Li₃He¹⁰⁺ as an irregular cluster: a lower bound from the local energy of a combination of Slater functions

An electron moves around these fixed nuclei, with positions (x, y, z) in bohr:
  1: charge 2 at (0.2, 0.7, −0.7)
  2: charge 3 at (−0.1, 0.6, 0.5)
  3: charge 3 at (−1, −0.4, −0.2)
  4: charge 3 at (0.9, −0.5, 0)
E is the ground-state energy. In atomic units, without the constant repulsion between the nuclei, H = −∇²/2 + V, where V is the sum over the nuclei of −(charge)/(distance from the nucleus). Write Δ for ∇².
A variational calculation with many Gaussians gives E ≈ −10.38 (computed). The task is to prove a lower bound without a basis set.

Terms that are alike share a coefficient, and are written as sums:
  Σ is over all the nuclei
  Σ_A is over nucleus 1
  Σ_C is over nucleus 3
  Σ_K is over the pair (1, 2), 1.2 apart
  Σ_L is over the pair (2, 3), 1.5 apart
  Σ_M is over the pair (1, 4), 1.6 apart
  Σ_N is over the pair (2, 4), 1.6 apart
  Σ_O is over the pair (1, 3), 1.7 apart
  Σ_P is over the pair (3, 4), 1.9 apart
  Σ_U is over the triple (1, 2, 3)
Inside a sum, a, b and d are the electron's distances from the first, second and third nucleus. So |∇a| = 1 and Δa = 2/a, and c = ∇a·∇b is the cosine of the angle between the directions to the two nuclei. Also r² = x² + y² + z².

For a positive function P, which may have cusps but no kink across a surface, the local energy of φ = P is
  W = Hφ/φ = V − ΔP/(2P).
For any state ψ, integration by parts gives ⟨ψ|H − W|ψ⟩ = ∫|∇ψ − ψ∇φ/φ|²/2 ≥ 0, so E ≥ inf W (Barta's inequality). If P is a linear combination of fixed functions, W ≥ a given bound is one linear constraint on the coefficients for each point, so the best bound comes from linear programs, and needs no integrals. Only a few constraints are active. Adding a multiple of f to P changes W at the rate ((V − W)f − Δf/2)/P. The sum of these rates, weighted by the active constraints' Lagrange multipliers, is the rate at which the best bound starts to change, so it gives the coefficient's sign. The exception is an f that outgrows P far away, as a negative coefficient would then make P negative. Limits are for ε → 0⁺. Where W diverges, the constraint is that its leading coefficient is not negative, and the rates are those of that coefficient. The rates use the printed coefficients. Multipliers and optimized values are only computed. The multipliers add up to 1, apart from those where W diverges, and negligible ones are left out. “Proved” means that P > 0 and W ≥ the bound were verified for all configurations by interval arithmetic on boxes, with 1/r as a coordinate far away, and with each pole bounded through its coefficient. Proved bounds are rounded down, and the gaps and their percentages come from the bounds and E as printed.

Far away, W tends to −k²/2 if P falls off as exp(−kr), so the bound can only approach E if k ≤ √(−2E) ≈ 4.56. Start with equal orbitals on all the nuclei, P = Σ(exp(−4.3a)). At a nucleus, W has a pole with coefficient 4.3/P minus the charge. For one nucleus of each kind:
  nucleus 1: P ≈ 1.007, coefficient 2.270
  nucleus 2: P ≈ 1.007, coefficient 1.270
  nucleus 3: P ≈ 1.002, coefficient 1.291
  nucleus 4: P ≈ 1.003, coefficient 1.287
No pole is negative, and E ≥ −16 is proved, which leaves a gap of 5.6 to the computed E. W is lowest at (−0.02, −0.06, −0.09), 0.89 from nucleus 2, which is constraint (1).

Each new term comes from a scan of simple ones, with exponents and constants sized from the variational calculation. Every candidate in turn is added, with all the coefficients roughly optimized, and is set aside if that fails or makes them very large. One of the rest is picked by how close its bound comes to the computed E, with a penalty for a long formula. The other candidates shown are sampled afterwards, favouring those that gain, but leaving out any that beat it or nearly tie. Pairs of the candidates shown are tried too, though some may be skipped. A pair is kept only if it looks clearly better than those tried that include the term picked and have no tiny coefficient. The search also tries dropping a term that it added earlier. These tries are reported only when they are adopted.

Round 1. About 210 candidates are tried for a term βf, including these:
  f = Σ_L((a + b)² exp(−2.15a − 2.15b)), Δf = Σ_L((4(a + b)/a − 4.3(a + b)²/a + 4(a + b)/b − 4.3(a + b)²/b + 4(1 + c) − 17.2(1 + c)(a + b) + 9.245(1 + c)(a + b)²) exp(−2.15a − 2.15b)). It outgrows P far away, so β ≥ 0.
  f = exp(−4.3√(1 + r²)), Δf = (18.49r²/(1 + r²) + 4.3r²/((1 + r²)√(1 + r²)) − 12.9/√(1 + r²)) exp(−4.3√(1 + r²)).
  f = Σ_N((b − a) exp(−4.3b)), Δf = Σ_N((−2/a + 2/b − 8.6(b − a)/b + 8.6(c − 1) + 18.49(b − a)) exp(−4.3b)).
  f = r² exp(−4.3√(0.2 + r²)), Δf = (6 + 18.49r⁴/(0.2 + r²) + 4.3r⁴/((0.2 + r²)√(0.2 + r²)) − 30.1r²/√(0.2 + r²)) exp(−4.3√(0.2 + r²)). It outgrows P far away, so β ≥ 0.
With all the coefficients optimized again:
  f | rate at (1) | best β | bound
  Σ_L((a + b)² exp(−2.15a − 2.15b)) | 6.5 | 5.8 | −13.2
  exp(−4.3√(1 + r²)) | 2.5 | 34 | −12.8
  Σ_N((b − a) exp(−4.3b)) | 1.2 | 0.43 | −15.7
  r² exp(−4.3√(0.2 + r²)) | −6.0 | no gain (meaning under about 1% of what is left to gain)
Keep exp(−4.3√(1 + r²)), so that P = Σ(exp(−4.3a)) + β exp(−4.3√(1 + r²)).
With β = 30, E ≥ −12.9 is proved, which leaves a gap of 2.5.
At the optimum, the active constraint is:
  (1) (−0.02, 0.75, 0.15), 0.39 from nucleus 2: multiplier 1

Round 2. About 210 candidates are tried for a term γf, including these:
  f = Σ_O(exp(−4.3a)/(2 + b)), Δf = Σ_O((−8.6/(a(2 + b)) + 18.49/(2 + b) − 2/(b(2 + b)²) + 8.6c/(2 + b)² + 2/(2 + b)³) exp(−4.3a)).
  f = Σ_U((a + b + d) exp(−1.5a − 1.5b − 1.5d)).
  f = Σ_K(exp(−2.15a − 2.15b)), Δf = Σ_K((−4.3/a − 4.3/b + 9.245(1 + c)) exp(−2.15a − 2.15b)).
  f = Σ_N(exp(−3.44a − 0.86b)), Δf = Σ_N((−6.88/a − 1.72/b + 0.7396(17 + 8c)) exp(−3.44a − 0.86b)).
  f = Σ_K((b² − a²) exp(−6b)), Δf = Σ_K((12a²/b − 36b − 36a² + 24ac + 36b²) exp(−6b)).
With all the coefficients optimized again:
  f | rate at (1) | best γ | bound
  Σ_O(exp(−4.3a)/(2 + b)) | −0.10 | −2.3 | −12.54
  Σ_U((a + b + d) exp(−1.5a − 1.5b − 1.5d)) | 0.34 | 1.8 | −12.34
  Σ_K(exp(−2.15a − 2.15b)) | 1.2 | 0.39 | −12.40
  Σ_N(exp(−3.44a − 0.86b)) | 0.35 | 1.6 | −12.53
  Σ_K((b² − a²) exp(−6b)) | 4.6 | 0.12 | −12.51
Keep Σ_U((a + b + d) exp(−1.5a − 1.5b − 1.5d)), so that P = Σ(exp(−4.3a)) + β exp(−4.3√(1 + r²)) + γ Σ_U((a + b + d) exp(−1.5a − 1.5b − 1.5d)).
With γ = 2 and β = 20, E ≥ −12.4 is proved, which leaves a gap of 2.0.

Round 3. So far k = 4.3. Try other values in P = Σ(exp(−ka)) + β exp(−k√(1 + r²)) + γ Σ_U((a + b + d) exp(−ka/3 − kb/3 − kd/3)), with k/3 rounded up to two digits, optimizing the coefficients for each:
  k = 3.2: −12.29
  k = 3.6: −12.07
  k = 3.9: −12.08
  k = 4.2: −12.25
  k = 4.3: −12.34
  k = 4.5: −12.62
Keep k = 3.6, so that P = Σ(exp(−3.6a)) + β exp(−3.6√(1 + r²)) + γ Σ_U((a + b + d) exp(−1.2a − 1.2b − 1.2d)).
With γ = 1 and β = 3, E ≥ −12.1 is proved, which leaves a gap of 1.7.

Round 4. About 200 candidates are tried for a term δf, including these:
  f = exp(−3.6√(0.2 + r²)), Δf = (12.96r²/(0.2 + r²) + 3.6r²/((0.2 + r²)√(0.2 + r²)) − 10.8/√(0.2 + r²)) exp(−3.6√(0.2 + r²)).
  f = Σ_K(exp(−3.6b)/(0.5 + a)), Δf = Σ_K((−7.2/(b(0.5 + a)) + 12.96/(0.5 + a) − 2/(a(0.5 + a)²) + 7.2c/(0.5 + a)² + 2/(0.5 + a)³) exp(−3.6b)).
  f = Σ_K(exp(−3.6b)/(2 + a)), Δf = Σ_K((−7.2/(b(2 + a)) + 12.96/(2 + a) − 2/(a(2 + a)²) + 7.2c/(2 + a)² + 2/(2 + a)³) exp(−3.6b)).
  f = Σ_M((a + b) exp(−1.8a − 1.8b)), Δf = Σ_M((2/a − 3.6(a + b)/a + 2/b − 3.6(a + b)/b − 7.2(1 + c) + 6.48(1 + c)(a + b)) exp(−1.8a − 1.8b)).
  f = Σ_L(exp(−0.72a − 2.88b)), Δf = Σ_L((−1.44/a − 5.76/b + 0.5184(17 + 8c)) exp(−0.72a − 2.88b)).
With all the coefficients optimized again:
  f | best δ | bound
  exp(−3.6√(0.2 + r²)) | −0.20 | −12.05
  Σ_K(exp(−3.6b)/(0.5 + a)) | 0.67 | −11.66
  Σ_K(exp(−3.6b)/(2 + a)) | 1.7 | −11.69
  Σ_M((a + b) exp(−1.8a − 1.8b)) | no gain
  Σ_L(exp(−0.72a − 2.88b)) | −0.62 | −12.02
Keep Σ_K(exp(−3.6b)/(0.5 + a)), so that P = Σ(exp(−3.6a)) + β exp(−3.6√(1 + r²)) + γ Σ_U((a + b + d) exp(−1.2a − 1.2b − 1.2d)) + δ Σ_K(exp(−3.6b)/(0.5 + a)).
With δ = 0.7, γ = 0.1 and β = 9, E ≥ −11.68 is proved, which leaves a gap of 1.3.
At the optimum, the active constraints are:
  (1) (0.67, −0.16, −0.01), 0.41 from nucleus 4: multiplier 0.52
  (2) (−0.22, 0.34, 0.34), 0.33 from nucleus 2: multiplier 0.31
  (3) (−0.73, −0.08, −0.06), 0.44 from nucleus 3: multiplier 0.17

Round 5. About 200 candidates are tried for a term ηf, including these:
  f = Σ_P((a + b) exp(−1.8a − 1.8b)), Δf = Σ_P((2/a − 3.6(a + b)/a + 2/b − 3.6(a + b)/b − 7.2(1 + c) + 6.48(1 + c)(a + b)) exp(−1.8a − 1.8b)).
  f = Σ_O(b exp(−3.6a)), Δf = Σ_O((2/b − 7.2b/a + 12.96b − 7.2c) exp(−3.6a)).
  f = Σ_K(ab exp(−1.8a − 1.8b)), Δf = Σ_K((2a/b + 2b/a − 3.6a(2 + c) − 3.6b(2 + c) + 2c + 6.48ab(1 + c)) exp(−1.8a − 1.8b)). It outgrows P far away, so η ≥ 0.
  f = Σ_N(exp(−1.8a − 1.8b)/(a + b)), Δf = Σ_N((−3.6/(a(a + b)) − 3.6/(b(a + b)) + 6.48(1 + c)/(a + b) − 2/(a(a + b)²) − 2/(b(a + b)²) + 7.2(1 + c)/(a + b)² + 4(1 + c)/(a + b)³) exp(−1.8a − 1.8b)).
  f = Σ_N(exp(−1.8a − 1.8b)), Δf = Σ_N((−3.6/a − 3.6/b + 6.48(1 + c)) exp(−1.8a − 1.8b)).
  f = Σ_P((b − a) exp(−3.6b)), Δf = Σ_P((−2/a + 2/b − 14.4 + 7.2a/b − 12.96a + 12.96b + 7.2c) exp(−3.6b)).
  f = x exp(−6√(1 + r²)), Δf = (36r²x/(1 + r²) + 6r²x/((1 + r²)√(1 + r²)) − 30x/√(1 + r²)) exp(−6√(1 + r²)).
With all the coefficients optimized again:
  f | rates at (1), (2), (3) | weighted sum | best η | bound
  Σ_P((a + b) exp(−1.8a − 1.8b)) | 0.19, −0.12, 0.23 | 0.10 | 0.98 | −11.62
  Σ_O(b exp(−3.6a)) | −0.28, −0.22, −0.14 | −0.24 | no gain
  Σ_K(ab exp(−1.8a − 1.8b)) | −0.033, −0.12, −0.014 | −0.057 | no gain
  Σ_N(exp(−1.8a − 1.8b)/(a + b)) | 0.50, 0.034, −0.033 | 0.26 | 3.8 | −11.47
  Σ_N(exp(−1.8a − 1.8b)) | 0.57, 0.045, −0.059 | 0.30 | 4.1 | −11.35
  Σ_P((b − a) exp(−3.6b)) | 1.5, 0.018, −0.000030 | 0.79 | 0.20 | −11.55
  x exp(−6√(1 + r²)) | 0.0050, −0.0020, −0.0045 | 0.0012 | 20 | −11.64
Keep Σ_N(exp(−1.8a − 1.8b)), so that P = Σ(exp(−3.6a)) + β exp(−3.6√(1 + r²)) + γ Σ_U((a + b + d) exp(−1.2a − 1.2b − 1.2d)) + δ Σ_K(exp(−3.6b)/(0.5 + a)) + η Σ_N(exp(−1.8a − 1.8b)).
With η = 4, δ = 2, γ = 3 and β = −2, E ≥ −11.37 is proved, which leaves a gap of 0.99.

Round 6. The term exp(−3.6√(1 + r²)) now adds little, as the others alone can reach −11.38.
Drop it, so that P = Σ(exp(−3.6a)) + γ Σ_U((a + b + d) exp(−1.2a − 1.2b − 1.2d)) + δ Σ_K(exp(−3.6b)/(0.5 + a)) + η Σ_N(exp(−1.8a − 1.8b)).
With η = 3, δ = 2 and γ = 3, E ≥ −11.41 is proved, which leaves a gap of 1.0.
At the optimum, the active constraints are:
  (1) (−0.3, 0.31, 0.46), 0.35 from nucleus 2: multiplier 0.995
  (2) (−0.77, −0.26, −0.11), 0.28 from nucleus 3: multiplier 0.005

Round 7. About 200 candidates are tried for a term βf, including these:
  f = Σ_L(exp(−3.6a)/(0.5 + b)), Δf = Σ_L((−7.2/(a(0.5 + b)) + 12.96/(0.5 + b) − 2/(b(0.5 + b)²) + 7.2c/(0.5 + b)² + 2/(0.5 + b)³) exp(−3.6a)).
  f = Σ_P(exp(−3.6b)/(2 + a)), Δf = Σ_P((−7.2/(b(2 + a)) + 12.96/(2 + a) − 2/(a(2 + a)²) + 7.2c/(2 + a)² + 2/(2 + a)³) exp(−3.6b)).
  f = Σ_P(exp(−3.6b)/(0.5 + a)), Δf = Σ_P((−7.2/(b(0.5 + a)) + 12.96/(0.5 + a) − 2/(a(0.5 + a)²) + 7.2c/(0.5 + a)² + 2/(0.5 + a)³) exp(−3.6b)).
  f = Σ_M(ab exp(−3a − 3b)), Δf = Σ_M((2a/b + 2b/a − 6a(2 + c) − 6b(2 + c) + 2c + 18ab(1 + c)) exp(−3a − 3b)).
  f = Σ_A(exp(−3.6a)), Δf = Σ_A((12.96 − 7.2/a) exp(−3.6a)).
  f = Σ_L(exp(−3a − 3b)), Δf = Σ_L((−6/a − 6/b + 18 + 18c) exp(−3a − 3b)).
With all the coefficients optimized again:
  f | rates at (1), (2) | weighted sum | best β | bound
  Σ_L(exp(−3.6a)/(0.5 + b)) | 0.43, −0.026 | 0.43 | 0.69 | −11.23
  Σ_P(exp(−3.6b)/(2 + a)) | −0.0094, −0.010 | −0.0094 | no gain
  Σ_P(exp(−3.6b)/(0.5 + a)) | −0.018, −0.012 | −0.018 | no gain
  Σ_M(ab exp(−3a − 3b)) | −0.0027, −0.0028 | −0.0027 | no gain
  Σ_A(exp(−3.6a)) | −0.059, −0.064 | −0.059 | −0.80 | −11.33
  Σ_L(exp(−3a − 3b)) | 0.066, 0.12 | 0.066 | 4.6 | −11.17
Keep Σ_L(exp(−3a − 3b)), so that P = Σ(exp(−3.6a)) + γ Σ_U((a + b + d) exp(−1.2a − 1.2b − 1.2d)) + δ Σ_K(exp(−3.6b)/(0.5 + a)) + η Σ_N(exp(−1.8a − 1.8b)) + β Σ_L(exp(−3a − 3b)).
With β = 4, η = 4, δ = 1 and γ = 1.7, E ≥ −11.19 is proved, which leaves a gap of 0.81.
At the optimum, the active constraints are:
  (1) (0.45, 0.11, −0.43), 0.70 from nucleus 1: multiplier 0.56
  (2) (−0.25, 0.5, 0.64), 0.23 from nucleus 2: multiplier 0.44

Round 8. About 200 candidates are tried for a term ζf, including these:
  f = Σ_P(exp(−1.8a − 3.6b)), Δf = Σ_P((−3.6/a − 7.2/b + 3.24(5 + 4c)) exp(−1.8a − 3.6b)).
  f = Σ_K((b − a) exp(−3.6b)), Δf = Σ_K((−2/a + 2/b − 14.4 + 7.2a/b − 12.96a + 12.96b + 7.2c) exp(−3.6b)).
  f = Σ_C(exp(−6a)), Δf = Σ_C((36 − 12/a) exp(−6a)).
  f = Σ_L(exp(−3.6a)/(2 + b)), Δf = Σ_L((−7.2/(a(2 + b)) + 12.96/(2 + b) − 2/(b(2 + b)²) + 7.2c/(2 + b)² + 2/(2 + b)³) exp(−3.6a)).
With all the coefficients optimized again:
  f | rates at (1), (2) | weighted sum | best ζ | bound
  Σ_P(exp(−1.8a − 3.6b)) | −0.0094, −0.0027 | −0.0065 | no gain
  Σ_K((b − a) exp(−3.6b)) | 0.078, −2.5 | −1.1 | −0.18 | −11.05
  Σ_C(exp(−6a)) | −0.0035, −0.0038 | −0.0036 | no gain
  Σ_L(exp(−3.6a)/(2 + b)) | −0.038, 0.32 | 0.12 | 1.8 | −11.07
Keep Σ_K((b − a) exp(−3.6b)), so that P = Σ(exp(−3.6a)) + γ Σ_U((a + b + d) exp(−1.2a − 1.2b − 1.2d)) + δ Σ_K(exp(−3.6b)/(0.5 + a)) + η Σ_N(exp(−1.8a − 1.8b)) + β Σ_L(exp(−3a − 3b)) + ζ Σ_K((b − a) exp(−3.6b)).
With ζ = −0.2, β = 9, η = 5.3, δ = 2 and γ = 2.7, E ≥ −11.08 is proved, which leaves a gap of 0.70.

So far, P = Σ(exp(−3.6a)) + 2.7 Σ_U((a + b + d) exp(−1.2a − 1.2b − 1.2d)) + 2 Σ_K(exp(−3.6b)/(0.5 + a)) + 5.3 Σ_N(exp(−1.8a − 1.8b)) + 9 Σ_L(exp(−3a − 3b)) − 0.2 Σ_K((b − a) exp(−3.6b))
gives E ≥ −11.08. The gap is 6.7% of the binding energy, −E.

The search went further. Those steps are left out, as each gained little or was not proved, but they did lead to a better bound. The best one proved is E ≥ −11.01, which leaves a gap of 0.63, and comes from
  P = Σ(exp(−3.6a)) + 3.36 Σ_U((a + b + d) exp(−1.2a − 1.2b − 1.2d)) + 2.6 Σ_K(exp(−3.6b)/(0.5 + a)) + 6 Σ_N(exp(−1.8a − 1.8b)) + 10 Σ_L(exp(−3a − 3b)) − 0.4 Σ_K((b − a) exp(−3.6b)) + 0.7 Σ_P((a − b)² exp(−1.8a − 1.8b)).